Rydberg blockade on a king's graph with vacancies (12 atoms), at detuning Δ = 1

12 atoms sit on a square grid of spacing 1 (dots are empty):
  1  2  3  4  .
  5  .  .  6  7
  8  9 10 11 12
A radius of 1.6 blockades 20 pairs: 1–2, 1–5, 2–3, 2–5, 3–4, 3–6, 4–6, 4–7, 5–8, 5–9, 6–7, 6–10, 6–11, 6–12, 7–11, 7–12, 8–9, 9–10, 10–11, 11–12. No such pair may be doubly excited. In units of half the Rabi frequency, H = −Σ σˣᵢ − Δk on the allowed configurations, where k counts excited atoms and Δ = 1. Bound the lowest energy E₀.

Bounds, including those on Hψ/ψ, ⟨k⟩ and the cliques' levels, are rounded outwards (lower ones down, upper ones up). Widths come from the printed bounds.

Keeping the blockade only inside the cliques {1,2,5}, {3,4}, {6,7,11,12}, {8,9}, {10} enlarges the space, which can only lower the energy. Each clique is then a superatom whose drive grows as √size, with lowest level −(1 + √(1 + 4×4))/2 > −2.562, −(1 + √(1 + 4×3))/2 > −2.303, −(1 + √(1 + 4×2))/2 = −2 and −(1 + √(1 + 4×1))/2 > −1.619, so E₀ ≥ −2.562 − 2.303 − 2×2 − 1.619 = −10.484.

Off-diagonal elements are ≤ 0, so E₀ ≥ min Hψ/ψ for any ψ > 0 (Barta). The N(k) configurations with k excitations leave at most F(k) atoms free to be excited. Take ψ = 0.89ᵏ. Then Hψ/ψ (last column) is lowest for an excited set that leaves the most free:
k | N | such a set | its free atoms | F | −k/0.89 − k − 0.89F ≥
0 | 1 | {} | {1…12} | 12 | −10.68
1 | 12 | {1} | {3,4,6…12} | 9 | −10.14
2 | 46 | {1,8} | {3,4,6,7,10,11,12} | 7 | −10.48
3 | 64 | {1,3,8} | {7,10,11,12} | 4 | −9.94
4 | 31 | {1,3,8,10} | {7,12} | 2 | −10.28
5 | 4 | {1,3,7,8,10} | {} | 0 | −10.62
So this ψ gives E₀ ≥ −10.68. From above, ψ = 0.95ᵏ weights the rows by N×0.9025ᵏ ≈ 1, 10.8, 37.5, 47.0, 20.6, 2.39. The unrounded weights give ⟨k⟩ ≥ 2.691, so E₀ ≤ −(1 + 2/0.95)⟨k⟩ ≤ −8.35.

Now let ψ be any function of k. Barta gives E₀ ≥ −10.23 if every ratio r(k) = ψ(k+1)/ψ(k) has F(k)r(k) ≤ 10.23 − k − k/r(k−1). Rounding each down:
  r(0) = 10.23/12 → 0.852
  r(1) = (10.23 − 1 − 1/0.852)/9 → 0.895
  r(2) = (10.23 − 2 − 2/0.895)/7 → 0.856
  r(3) = (10.23 − 3 − 3/0.856)/4 → 0.931
  r(4) = (10.23 − 4 − 4/0.931)/2 → 0.966
and finally 10.23 − 5 − 5/0.966 ≈ 0.054 ≥ 0. This is a tridiagonal eigenproblem with squared off-diagonals (k+1)F(k) = 12, 18, 21, 16, 10. Rayleigh's upper bound replaces F(k) by its mean (k+1)N(k+1)/N(k), giving 12, 2²×46/12 ≈ 15.3, 3²×64/46 ≈ 12.5, 4²×31/64 ≈ 7.75, 5²×4/31 ≈ 3.23.

Or each excited atom brings its own factor:
atoms | neighbours | factor | true occupation ≈
1 | 1: {2,5} | 0.95 | 0.51
8 | 8: {5,9} | 1.22 | 0.63
2 | 2: {1,3,5} | 0.95 | 0.12
3 | 3: {2,4,6} | 0.97 | 0.31
4 | 4: {3,6,7} | 0.97 | 0.31
9 | 9: {5,8,10} | 0.57 | 0.03
10 | 10: {6,9,11} | 1.27 | 0.61
12 | 12: {6,7,11} | 0.9 | 0.49
5 | 5: {1,2,8,9} | 0.35 | 0.02
7 | 7: {4,6,11,12} | 0.9 | 0.12
11 | 11: {6,7,10,12} | 0.51 | 0.03
6 | 6: {3,4,7,10,11,12} | 0.25 | 0.003
Of the 158 configurations, none is worse than the first of these three:
  none excited, all free: −2×0.95 − 2×0.97 − 0.35 − 0.25 − 2×0.9 − 1.22 − 0.57 − 1.27 − 0.51 ≥ −9.810
  {2,6,9} excited, none free: −3 − 1/0.95 − 1/0.25 − 1/0.57 ≥ −9.808
  {1,6,9} excited, none free: −3 − 1/0.95 − 1/0.25 − 1/0.57 ≥ −9.808
So E₀ ≥ −9.810, against −10.68 with one factor.

Barta's and Rayleigh's bounds, each optimized separately, with parameters counted after symmetry and widths relative to the 3.969 that driving provably gains below −5:
  ψ(k), from the two tridiagonal eigenvalues (5 parameters): [−10.2225, −8.4367], 45%
  a factor per excited atom (12 parameters): [−9.8038, −8.9311], 22%
  × a function of k (16 parameters): [−9.4823, −8.9387], 14%
  × a factor per free atom (25 parameters, 0.1 s): [−9.0942, −8.9658], 3.2%
  × pair factors at distance 2 in the blockade graph (38 parameters): [−9.0439, −8.9670], 1.9%
  eigenvector (all 158 configurations): [−8.9691, −8.9690]

Elsewhere ψ(k) gives [−2.61, −2.46] at Δ = −4, [−7.45, −6.19] at Δ = 0, [−13.76, −11.82] at Δ = 2 and [−100.50, −100.16] at Δ = 20. For large Δ the ends approach −5Δ − 10/Δ and −5Δ − 3.23/Δ.